Quantum free energy of scalar vibrations on the stacked Lieb lattice at T = 1/4

The infinite stacked Lieb lattice has sites A, B and C in each cell (r₁,r₂,r₃). The bonds are A–A(0,0,1), A–B, A–B(−1,0,0), A–C, A–C(0,−1,0), B–B(0,0,1), C–C(0,0,1) and their translates, where a bare letter means cell 0. Each site has one displacement u, with mass 1 on A and 2 on B, C and a pinning energy (1/2)u². Bonds have energy ½κ(u − u′)², with κ = 1 on every bond. With ħ and Boltzmann's constant 1, bound W, the excess of the quantum over the classical free energy per mode.

Bounds are rounded outwards (lower ones down, upper ones up), and the gaps between them come from the printed numbers.

W is the mean of g = T ln(sinh y/y), y = 2√x, over the eigenvalues x = ω² of D, the matrix of force constants with each row divided by the mass of its site. As a sum of T ln(1 + x/ν²) over Matsubara frequencies ν, g(x) has derivatives of alternating sign. The absolute entries of D map the site weights (4, 1, 1) to (40, 15/2, 15/2), at most 10 times as much, so x ≤ 10, and pinning gives x ≥ 1/2.

Site A has four springs to mass 2 and two springs to mass 1, so Dᵢᵢ = 7 and (D²)ᵢᵢ = 7² + 4×1/2 + 2×1 = 53.
Each of the two sites B and C has two springs to mass 2 and two springs to mass 1, so Dᵢᵢ = 5/2 and (D²)ᵢᵢ = (5/2)² + 2×1/4 + 2×1/2 = 31/4.

For k = 0, 1, …, the moments mₖ = ⟨xᵏ⟩ begin 1, 4, 137/6, 641/4, 29851/24, 487307/48, 8186165/96, 140105873/192. The means of (10 − x)xᵏ begin 6, 103/6, 817/12, 8609/24, 36571/16, 1559975/96. Those of (x − 1/2)xᵏ begin 7/2, 125/6, 893/6, 3491/3, 28591/3, 1283143/16, and with both factors 85/6, 119/2, 974/3, 6319/3.

A Gauss, Radau or Lobatto rule replaces the spectrum by a few weighted nodes with the same moments up to order K, fixing none, one or both ends of x's range as nodes. The others are the roots of a polynomial that is orthogonal under the weight which vanishes at those ends. The rule integrates a Hermite interpolant of g, whose remainder has one sign, so rules with a node at 1/2 give lower bounds and the others upper bounds.
K = 1: Lobatto gives (12/19) g(1/2) + (7/19) g(10) ≈ 0.0495 + 0.3488, so W ≥ 0.398.
   Gauss gives g(4), so W ≤ 0.481.
K = 2: Radau gives (82/229) g(1/2) + (147/229) g(125/21) ≈ 0.028 + 0.417, so W ≥ 0.445.
   Radau gives (216/257) g(103/36) + (41/257) g(10) ≈ 0.309 + 0.151, so W ≤ 0.460.
K = 3: Lobatto gives (482/2109) g(1/2) + 0.66014 g(21/5) + (184/1653) g(10) ≈ 0.01792 + 0.32919 + 0.10538, so W ≥ 0.4524.
   Gauss, from the roots of 246x² − 2481x + 4307, gives 0.685245 g(2.22834) + 0.314755 g(7.85702) ≈ 0.20490 + 0.25094, so W ≤ 0.4559.
K = 4: Radau, from the roots of 3128x² − 34997x + 75301, gives 0.11497 g(1/2) + 0.63015 g(2.9069) + 0.25488 g(8.2814) ≈ 0.00901 + 0.23457 + 0.21105, so W ≥ 0.45463.
   Radau, from the roots of 8194x² − 70811x + 109619, gives 0.61453 g(2.0204) + 0.324492 g(6.62140) + 0.0609814 g(10) ≈ 0.169222 + 0.228356 + 0.057734, so W ≤ 0.45532.
K = 5: Lobatto, from the roots of 38131x² − 378794x + 717062, gives 0.07756 g(1/2) + 0.611750 g(2.54504) + 0.269087 g(7.38898) + 0.041602 g(10) ≈ 0.006080 + 0.204259 + 0.205194 + 0.039386, so W ≥ 0.45491.
   Gauss, from the roots of 80828x³ − 1221576x² + 5189927x − 5819743, gives 0.50078 g(1.7777) + 0.30464 g(4.6787) + 0.19458 g(8.6569) ≈ 0.12367 + 0.16512 + 0.16632, so W ≤ 0.45511.

Gaps are relative to the last row's midpoint, W ≈ 0.455, and K = 9 is skipped.
K | W ≥ | W ≤ | gap/W
6 | 0.455015 | 0.455066 | 0.011%
7 | 0.455032 | 0.455048 | 0.0035%
8 | 0.4550415 | 0.4550453 | 0.00084%
10 | 0.45504367 | 0.45504399 | 7.0×10⁻⁵%
These rules and 16 exact moments took 0.1 s. The Wigner–Kirkwood series begins 2/3 − 137/270 + 2564/2835 − 29851/14175 ≈ −1.042, with growing terms from the second on. At K = 8, knowing only x ≤ 20 gives W ≤ 0.4550464, and having no ceiling W ≤ 0.4550476, which multiply the gap by 1.3 and 1.6. A floor of 0 in place of 1/2 gives W ≥ 0.4550402, which multiplies it by 1.3.

Doubling the mass of every B changes the moments to 1, 43/12, 333/16, 28651/192, 297937/256, …, and K = 10 then gives 0.40751815 ≤ W′ ≤ 0.40751886. The reduced isotopic partition-function ratio r per B has ln r = 3(W − W′)/T, so 0.570297 ≤ ln r ≤ 0.570311, where Bigeleisen and Mayer's first-order formula gives 0.833.